The Neumann gap of a polyomino of 25 squares

· · · A B · · · · ·
· · C D E · · · · ·
F · G H I · · · J ·
K L M N O P Q · R S
· T · · · U V W X ·
· · · · · · · Y · ·

With ∂ψ/∂n = 0 on the boundary of these 25 unit squares, the continuum −∇² has λ₁ = 0. Bound λ₂. How good are the upper bounds from its area and moments?

Bounds are rounded outwards (lower ones down, upper ones up). Widths and ratios come from the printed bounds.

Let m be the mean of ψ on a square. Over adjacent pairs, Σ(m − m′)² ≤ ∫|∇ψ|², and the variance within the squares is at most ∫|∇ψ|²/π². Adding the variances between and within them gives 1/λ₂ ≤ 1/a + 1/π², where a is the gap of the squares' graph Laplacian.

Dropping AD, CG, DH, GM, HN and UV leaves a tree. Join every pair of squares by its path. By Cauchy–Schwarz, 25/a is at most the largest total length of the paths through one link.

link | smaller side | sizes | each side's summed distances to it | total length
OP | JPQRSUVWXY | 10, 15 | 32, 41 | 10×15 + 15×32 + 10×41 = 1040
PQ | JQRSVWXY | 8, 17 | 23, 57 | 8×17 + 17×23 + 8×57 = 983
QV | JRSVWXY | 7, 18 | 16, 74 | 7×18 + 18×16 + 7×74 = 932
IO | ABCDEGHI | 8, 17 | 14, 61 | 8×17 + 17×14 + 8×61 = 862
VW | JRSWXY | 6, 19 | 10, 92 | 6×19 + 19×10 + 6×92 = 856
NO | FKLMNT | 6, 19 | 13, 64 | 6×19 + 19×13 + 6×64 = 745
MN | FKLMT | 5, 20 | 8, 83 | 5×20 + 20×8 + 5×83 = 675
WX | JRSX | 4, 21 | 5, 112 | 4×21 + 21×5 + 4×112 = 637
EI | ABCDE | 5, 20 | 6, 81 | 5×20 + 20×6 + 5×81 = 625
LM | FKLT | 4, 21 | 4, 103 | 4×21 + 21×4 + 4×103 = 580
RX | JRS | 3, 22 | 2, 133 | 3×22 + 22×2 + 3×133 = 509
KL | FK | 2, 23 | 1, 125 | 2×23 + 23×1 + 2×125 = 319
BE | AB | 2, 23 | 1, 104 | 2×23 + 23×1 + 2×104 = 277
DE | CD | 2, 23 | 1, 104 | 2×23 + 23×1 + 2×104 = 277
HI | GH | 2, 23 | 1, 89 | 2×23 + 23×1 + 2×89 = 247
JR | J | 1, 24 | 0, 156 | 24 + 156 = 180
RS | S | 1, 24 | 0, 156 | 24 + 156 = 180
FK | F | 1, 24 | 0, 148 | 24 + 148 = 172
AB | A | 1, 24 | 0, 127 | 24 + 127 = 151
CD | C | 1, 24 | 0, 127 | 24 + 127 = 151
LT | T | 1, 24 | 0, 127 | 24 + 127 = 151
WY | Y | 1, 24 | 0, 120 | 24 + 120 = 144
GH | G | 1, 24 | 0, 112 | 24 + 112 = 136
PU | U | 1, 24 | 0, 87 | 24 + 87 = 111

So a ≥ 5/208 and λ₂ ≥ 0.0239. The full Laplacian has the diagonal (2, 2, 2, 4, 3, 1, 3, 4, 3, 1, 2, 3, 3, 3, 3, 3, 2, 3, 1, 1, 2, 3, 3, 2, 1). With 0.0473 taken off it, the pivots are 1.95, 1.44, 1.95, 2.75, 1.59, 0.953, 2.30, 2.74, 1.60, 0.953, 0.903, 1.85, 1.79, 1.47, 0.809, 1.72, 1.37, 1.90, 0.427, −0.405, 1.69, 1.61, 2.33, 0.352, 0.00011. Only T's is negative, so a > 0.0473 and λ₂ ≥ 0.0470. From above, try a bilinear ψ with these corner values:

  ·   ·   ·  −9  −9  −9   ·   ·   ·   ·   ·
  ·   · −10  −9  −9  −9   ·   ·   ·   ·   ·
−16 −16 −10  −9  −8  −7   ·   ·  24  24   ·
−15 −15 −11  −9  −6  −2   6   8  23  23  23
−15 −14 −13  −9  −5   2   7  11  19  22  23
  · −14 −14   ·   ·   6   8  14  17  20   ·
  ·   ·   ·   ·   ·   ·   ·  17  16   ·   ·

Summed from A to Y, ∫|∇ψ|² = (0 + 0 + 6 + 4 + 16 + 6 + 16 + 34 + 120 + 6 + 4 + 48 + 64 + 76 + 228 + 300 + 82 + 60 + 4 + 4 + 120 + 178 + 208 + 78 + 28)/6 = 845/3, ∫ψ² = (2916 + 2916 + 3252 + 2758 + 2458 + 8652 + 3430 + 2320 + 1248 + 19884 + 7834 + 6342 + 4000 + 1930 + 384 + 528 + 2344 + 17058 + 18634 + 6808 + 1248 + 3688 + 8470 + 13728 + 9226)/36 = 38014/9 and ∫ψ = 0. Without its mean, ψ gives λ₂ ≤ 0.0667. On triangles of diameter h, Crouzeix–Raviart elements with Liu's correction, and conforming linear ones, give these lower and upper bounds:

h | edges | lower | upper | width/upper | time
1 | 170 | 0.0524 | 0.0678 | 23% | 20 ms
1/2 | 640 | 0.0564 | 0.0628 | 10% | 30 ms
1/4 | 2480 | 0.0582 | 0.0608 | 4.3% | 70 ms
1/8 | 9760 | 0.05898 | 0.05997 | 1.7% | 0.5 s (also bounding λ₃ to λ₆)

From the picture's lower left corner, the centroid is (47/10, 29/10), the variances of x and y are 2017/300 and 101/60, and their covariance is −27/25. So 4x − y, less its mean, gives λ₂ ≤ 0.145, which is 2.4 times the table's 0.05997. The disc of equal area (Szegő–Weinberger) gives 1.8412²π/25 ≤ 0.427, or 7.1 times.